A conformal image of the disc, of degree 13 and with twofold symmetry

The region is the image of |z| < 1 under f = z + z³/3 + z⁵/5 + z⁷/7 + z⁹/9 + 2z¹¹/33 + z¹³/39. Bound the lowest eigenvalue λ of the continuum −∇² with a hard wall.

Bounds are rounded outwards (lower ones down, upper ones up). Gaps and percentages come from the printed bounds.

Here f′ = 1 + z² + z⁴ + z⁶ + z⁸ + 2z¹⁰/3 + z¹²/3. As (1 − z²)f′ = 1 − z¹⁰/3 − z¹²/3 − z¹⁴/3 has a positive real part, f is close-to-convex and so one-to-one (Kaplan). Pulled back to the disc, with z = r exp(iθ), the problem is −∇²ψ = λ|f′|²ψ. The area is π(1 + 1/3 + 1/5 + 1/7 + 1/9 + 4/99 + 1/117) ≤ 1.83626π, so with j = 2.4048255…, Faber–Krahn gives λ ≥ j²/1.83626 ≥ 3.149. The trial state 1 − r² gives λ ≤ 1/(1/6 + 1/60 + 1/210 + 1/504 + 1/990 + 1/3861 + 1/24570) ≤ 5.225. The torsion function solves −∇²w₁ = |f′|² term by term:

source | term of w₁ | ∫source×w₁/π
1 | (1 − r²)/4 | 0.162403
r⁴ | (1 − r⁶)/36 | 0.029793
r⁸ | (1 − r¹⁰)/100 | 0.012559
r¹² | (1 − r¹⁴)/196 | 0.006958
r¹⁶ | (1 − r¹⁸)/324 | 0.004433
4r²⁰/9 | (1 − r²²)/1089 | 0.001367
r²⁴/9 | (1 − r²⁶)/6084 | 0.000251
2r² × cos 2θ | (r² − r⁴)/6 × cos 2θ | 0.025318
2r⁶ × cos 2θ | (r² − r⁸)/30 × cos 2θ | 0.010950
2r¹⁰ × cos 2θ | (r² − r¹²)/70 × cos 2θ | 0.006160
2r¹⁴ × cos 2θ | (r² − r¹⁶)/126 × cos 2θ | 0.003965
4r¹⁸/3 × cos 2θ | (r² − r²⁰)/297 × cos 2θ | 0.001848
4r²²/9 × cos 2θ | (r² − r²⁴)/1287 × cos 2θ | 0.000455
2r⁴ × cos 4θ | (r⁴ − r⁶)/10 × cos 4θ | 0.006918
2r⁸ × cos 4θ | (r⁴ − r¹⁰)/42 × cos 4θ | 0.003891
2r¹² × cos 4θ | (r⁴ − r¹⁴)/90 × cos 4θ | 0.002503
4r¹⁶/3 × cos 4θ | (r⁴ − r¹⁸)/231 × cos 4θ | 0.001166
2r²⁰/3 × cos 4θ | (r⁴ − r²²)/702 × cos 4θ | 0.000431
2r⁶ × cos 6θ | (r⁶ − r⁸)/14 × cos 6θ | 0.002561
2r¹⁰ × cos 6θ | (r⁶ − r¹²)/54 × cos 6θ | 0.001638
4r¹⁴/3 × cos 6θ | (r⁶ − r¹⁶)/165 × cos 6θ | 0.000759
2r¹⁸/3 × cos 6θ | (r⁶ − r²⁰)/546 × cos 6θ | 0.000279
2r⁸ × cos 8θ | (r⁸ − r¹⁰)/18 × cos 8θ | 0.001000
4r¹²/3 × cos 8θ | (r⁸ − r¹⁴)/99 × cos 8θ | 0.000460
2r¹⁶/3 × cos 8θ | (r⁸ − r¹⁸)/390 × cos 8θ | 0.000169
4r¹⁰/3 × cos 10θ | (r¹⁰ − r¹²)/33 × cos 10θ | 0.000209
2r¹⁴/3 × cos 10θ | (r¹⁰ − r¹⁶)/234 × cos 10θ | 0.000076
2r¹²/3 × cos 12θ | (r¹² − r¹⁴)/78 × cos 12θ | 0.000023

The last column adds up to m₁ ≤ 0.28855. The disc with the same torsional rigidity πm₁ has a lower level (Kohler-Jobin), so λ ≥ j²/√(8m₁) ≥ 3.8063. Iterate −∇²wₙ₊₁ = |f′|²wₙ exactly, with mₙ = ∫|f′|²wₙ/π and m₀ = area/π. Then wₙ has the energy m₂ₙ₋₁/m₂ₙ, an upper bound, and the variance m₂ₙ₋₂/m₂ₙ − (m₂ₙ₋₁/m₂ₙ)². From below, Payne–Rayner's (∫ψ)² ≥ (4π/λ)∫ψ² gives λ²ⁿ⁺¹ ≥ 4/m₂ₙ, and Temple can use λ₂ ≥ 6.29, twice Faber–Krahn's bound (Krahn–Szegő).

n | m₂ₙ₋₁ | m₂ₙ | variance | Payne–Rayner | Temple | upper | Temple's gap/upper | time so far
1 | 0.288542 | 0.0595374 | 7.35 | 4.0652 | no bound | 4.847 | – | 9 ms
2 | 0.0127016 | 0.00273238 | 0.181 | 4.2963 | 4.538 | 4.649 | 2.4% | 60 ms
3 | 0.000589507 | 0.000127336 | 0.025 | 4.3897 | 4.614 | 4.630 | 0.35% | 0.2 s

The best mixtures of the first two, three and four iterates put λ in [4.564, 4.637], [4.6223, 4.6255] and [4.625325, 4.625345]. Against the last upper bound, Faber–Krahn is 32% too low, and Kohler-Jobin 18%.